One proton and seven neutrons in the 0f7/2 shell with a Gaussian force: bounds on the lowest T = 3 level

One proton and seven neutrons occupy one j = 7/2 orbit, a finite basis of 16 states, as in the simplest model of ⁴⁸Sc on a ⁴⁰Ca core. In MeV,
H = −2 n₀ − 1.83 n₁ − 1.58 n₂ − 1.34 n₃ − 1.17 n₄ − 1.09 n₅ − 1.13 n₆ − 1.62 n₇,
where n_J counts the pairs of angular momentum J = 0, …, 7 (isospin 1 for even J, 0 for odd). The pair energies come, scaled and rounded, from an attraction ∝ exp(−r²/μ²) that is the same in all partial waves, with μ = 1.5 in units of the oscillator length. Bound E, the lowest of the seven levels with isospin T = 3 and any total spin I.

Bounds are rounded outwards (lower ones down, upper ones up), and the certificate's collected terms down. Gaps and percentages come from the printed numbers.

⟨H⟩ depends only on the mean n_J ≥ 0, so minimizing it under any conditions that every state obeys bounds E from below. There are 8·7/2 = 28 pairs, so E ≥ 28·(−2) = −56. Written as a sum over pairs, T² fixes Y = n₀ + n₂ + n₄ + n₆ at T(T + 1)/2 + 3·8·6/8 = 24. These sum rules give −55.32, at n₀ = 24 and n₁ = 4.

The square of the rank-k multipole operator (k = 1, …, 7) can't be negative. Recoupled into pairs, it is G_k = 8 + 2 Σ R_k(J) n_J ≥ 0, with R_k(J) = −8(−1)^J{7/2 7/2 J; 7/2 7/2 k} (a 6j symbol). The isovector one (k ≥ 1) is G′_k = 24 + 2 (Σ_(J even) − 3 Σ_(J odd)) R_k(J) n_J ≥ 0. The SO(5) quasi-spin Casimir gives n₀ = [(8 − v)(14 − v)/4 + t(t + 1) − 12]/8 at seniority v and reduced isospin t. State counting allows (v, t) = (2, 1) and (2, 0), with n₀ = 1 and 3/4, so 3/4 ≤ n₀ ≤ 1.

Of these 16 inequalities the minimum violates nine. Each step imposes the violated one that raises the bound most. Only the closest runners-up are named, and bounds come from the unrounded minima.
1. G₇ = 8 − (12870 n₀ − 10010 n₁ + 6006 n₂ − 2730 n₃ + 910 n₄ − 210 n₅ + 30 n₆ − 2 n₇)/6435 is −304/9 there. Imposing G₇ ≥ 0 gives E ≥ −41.28, at n₁ = 4, n₂ ≈ 15.19 and n₆ ≈ 8.81. In its place, G₁ (which was −47) would give −43.46, G′₇ (which was −43) would give −45.03 and n₀ ≤ 1 would give −45.66.
2. G′₇ = 24 − (12870 n₀ + 30030 n₁ + 6006 n₂ + 8190 n₃ + 910 n₄ + 630 n₅ + 30 n₆ + 6 n₇)/6435 is −8.89 there. Imposing G′₇ ≥ 0 gives E ≥ −39.91, at n₁ ≈ 2.571, n₂ ≈ 12.801, n₆ ≈ 11.199 and n₇ ≈ 1.429. In its place, G₁ (which was −18) would give −40.22, G₆ (which was −5.2) would give −41.13 and G₄ (which was −5.1) would give −41.13.
3. G₁ = 8 − (126 n₀ + 118 n₁ + 102 n₂ + 78 n₃ + 46 n₄ + 6 n₅ − 42 n₆ − 98 n₇)/63 is −7.85 there. Imposing G₁ ≥ 0 gives E ≥ −39.57, at n₀ ≈ 3.50, n₁ ≈ 2.57, n₂ ≈ 5.28, n₆ ≈ 15.22 and n₇ ≈ 1.43. In its place, G₄ (which was −5.9) would give −39.73.
4. G₃ = 8 − (462 n₀ + 286 n₁ + 22 n₂ − 186 n₃ − 202 n₄ + 6 n₅ + 238 n₆ − 98 n₇)/231 is −17.8 there. Imposing G₃ ≥ 0 gives E ≥ −38.18, at n₁ = 43/48, n₂ ≈ 9.40, n₄ ≈ 4.06, n₆ ≈ 10.54 and n₇ = 149/48. In its place, n₀ ≤ 1 would give −39.06.
5. G₆ = 8 + (858 n₀ − 286 n₁ − 286 n₂ + 442 n₃ − 286 n₄ + 106 n₅ − 22 n₆ + 2 n₇)/429 is −2.1 there. Imposing G₆ ≥ 0 gives E ≥ −38.11, at n₀ ≈ 0.880, n₁ ≈ 0.951, n₂ ≈ 7.38, n₄ ≈ 5.55, n₆ ≈ 10.19 and n₇ ≈ 3.05. In its place, G₄ (which was −3.3) would give −38.12.
Now all 16 hold, and G′₇ is no longer tight. For a certificate, subtract the conditions with rounded multipliers, collect terms, and give all 28 pairs the lowest coefficient:
H ≥ H − 0.2578 G₇ − 0.1235 G₁ − 0.09907 G₃ − 0.03403 G₆ − 0.7471 (Y − 24)
≥ 13.8152 − 1.8545 n₀ − 1.8544 n₁ − 1.8545 n₂ − 1.4113 n₃ − 1.8545 n₄ − 1.0925 n₅ − 1.8545 n₆ − 1.8544 n₇
≥ 13.8152 − 28·1.8545 ≥ −38.12. The unrounded certificate, which isn't printed, proves the stronger −38.11.
Leaving out one group at a time, the linear program falls to −38.75 without the odd-rank G_k and to −38.12 without the even-rank G_k, and can spare seniority or the G′_k.

Trial states in this sector bound E from above. The best T = 3 vector in 8 determinants (8 ms), with n_J ≈ 0.75, 0.39, 4.70, 0.89, 7.37, 0.88, 11.17, 1.84, gives E ≤ −36.03. The best vector's excess of 2.09 MeV over −38.12 comes from the certificate's terms (multiplier times value in the unrounded state), led by 0.762·0.876 for n₅ (32%), 0.2578·2.03 for G₇ (25%), 0.4432·0.886 for n₃ (19%), 0.1235·1.90 for G₁ (11%) and 0.09907·1.97 for G₃ (9%).

For O of the form a†a†a† (T1) or a†a†a (T2), the three-body terms of O†O + OO† ≥ 0 cancel, which leaves 37 matrix conditions on the n_J, of size ≤ 8. Step 5 violates 15, above all T2 at rank 9/2 and isospin 1/2. That one implies 18 n₀ + 59 n₁ − 36 n₂ + 163 n₃ − 8 n₄ + 64 n₅ + 19 n₆ − 57 n₇ ≥ 0, where step 5 has −218, and this cut alone gives −37.47. With all 37, a minimum (uncertified) has n_J ≈ 1.00, 0.65, 5.73, 0.60, 6.78, 0.65, 10.49, 2.10.
conditions | E ≥ | gap | time
sum rules | −55.32 | 2120% | <1 ms
linear program | −38.11 | 229% | 1 ms
+ T1 | −37.05 | 112% | 20 ms
+ T2 | −36.95 | 101% | 60 ms
Gaps to the upper bound are shares of the 0.91 MeV spread of the pair energies. So −36.95 ≤ E ≤ −36.03 MeV, with the lower bound from the T2 row, whose own certificate isn't printed.

At fixed I, Σ J(J + 1) n_J is fixed too, and each spin gets its own two lower bounds and upper bound.
I | levels | linear program | + T1, T2 | E ≤
1 | 1 | −37.83 | −36.76 | −35.28
2 | 1 | −38.05 | −36.91 | −35.54
3 | 1 | −37.83 | −36.68 | −35.78
4 | 1 | −37.94 | −36.79 | −35.95
5 | 1 | −37.81 | −36.51 | −36.03
6 | 1 | −37.75 | −36.51 | −35.99
7 | 1 | −37.56 | −36.20 | −35.50
The lowest T = 3 level lies at or below −36.03. Run on all 7 possible spins, the linear program excludes none. Adding T1 and T2 excludes no more. The least of all the spins' bounds, at I = 2, sharpens the result to E ≥ −36.91 MeV.